The first electron miniband of a nonpolar GaN/AlGaN superlattice with three layers in 4.5 nm

At zero in-plane momentum, an electron's envelope u(z) has H = −(d/dz) p (d/dz) + V, with p = (38.1/m) meV nm² for a relative mass m. These model layers repeat without end:

layer | material | d (nm) | V (meV) | m
1 | Al0.5Ga0.5N | 1 | 850 | 0.26
2 | GaN | 2.5 | 0 | 0.2
3 | Al0.1Ga0.9N | 1 | 160 | 0.21

Enclose miniband 1 for all Bloch vectors, in meV.

All bounds are rounded outwards (lower ones down, upper ones up). Widths, gaps and percentages come from the printed bounds.

A free (Neumann) cut lets u jump, so it can only lower the levels. A hard (Dirichlet) one forces u = 0, and can only raise them. Neither leaves any dependence on the Bloch vector. Cutting all three interfaces leaves boxes with levels V + p(jπ/d)², from j = 0 if free and j = 1 if hard. Here p ≈ 146.5, 190.5, 181.43 and pπ²/d² ≈ 1446, 301, 1791. Rounded outwards, the free levels start 0, 160 and the hard ones 301, 1204.

Each level is certified by a count. A layer's solution with end values u and w gives ⟨H − E⟩ = a(u² + w²) − 2buw, where q = √(|E − V|/p), a = pq cot qd and b = pq/sin qd (hyperbolic if E < V). Adding these forms gives an exact Schur complement, a cyclic matrix in which neighbouring interfaces couple by −b (the last by +b if u is antiperiodic). So the levels below E number Σ ⌊qd/π⌋, over layers with E > V, plus that matrix's negative pivots (Wittrick–Williams).

By Floquet theory the bottom of miniband 1 is the first periodic level. At E = 105.4, with p and q unrounded in the later columns:

layer | E − V | q | qd | a | b
1 | −744.6 | 2.2542 | 2.254 | 337.68 | 70.11
2 | 105.4 | 0.7438 | 1.860 | −42.10 | 147.82
3 | −54.6 | 0.5486 | 0.549 | 199.27 | 172.64

From the interface before layer 1, the diagonal is 536.95, 295.58, 157.17 and the corner entry −172.64. These rounded entries have pivots 537, 286, 0.33, of the same signs as the exact ones, so the count is 0 + 0 = 0 and the bottom is above 105.4.

The top of miniband 1 is the first antiperiodic level. At E = 118.3:

layer | E − V | q | qd | a | b
1 | −731.7 | 2.2346 | 2.235 | 335.038 | 70.913
2 | 118.3 | 0.7880 | 1.970 | −63.344 | 162.937
3 | −41.7 | 0.4794 | 0.479 | 195.120 | 174.661

From the interface before layer 1, the diagonal is 530.158, 271.694, 131.776 and the corner entry 174.661. These rounded entries have pivots 530, 262, −0.062, of the same signs as the exact ones, so the count is 0 + 1 = 1 and the top is below 118.3.

Bisecting on the same count gives the levels for each choice of cut:

cut at | bottom ≥ | top ≤ | excess over the last row's width | time
every interface | 0 | 301 | 2250% | –
middle of layer 1 only | 104.5 | 119.3 | 16% | 48 ms on average
middle of layer 2 only | 88 | 319 | 1703% | –
middle of layer 3 only | 74.2 | 150.4 | 495% | –
no cut | 105.48 | 118.29 | – | 27 ms

The free cut in layer 1 loses about 0.98 at the bottom. Adding γu² just after it and subtracting γu² just before it changes nothing in the uncut crystal, but makes the bound 105.24 at γ = 40, 105.48 at γ = 80 and 104.25 at γ = 160 meV nm. These γ are chosen from the uncut crystal's edge state, as about half, once and twice its p(du/dz)/u ≈ 80.4 there.

With no cut, the bottom is also at most 105.49 and the top at least 118.28, so the width lies in [12.79, 12.81]. Miniband 2 starts in [375.68, 375.69], so the gap above lies in [257.39, 257.41].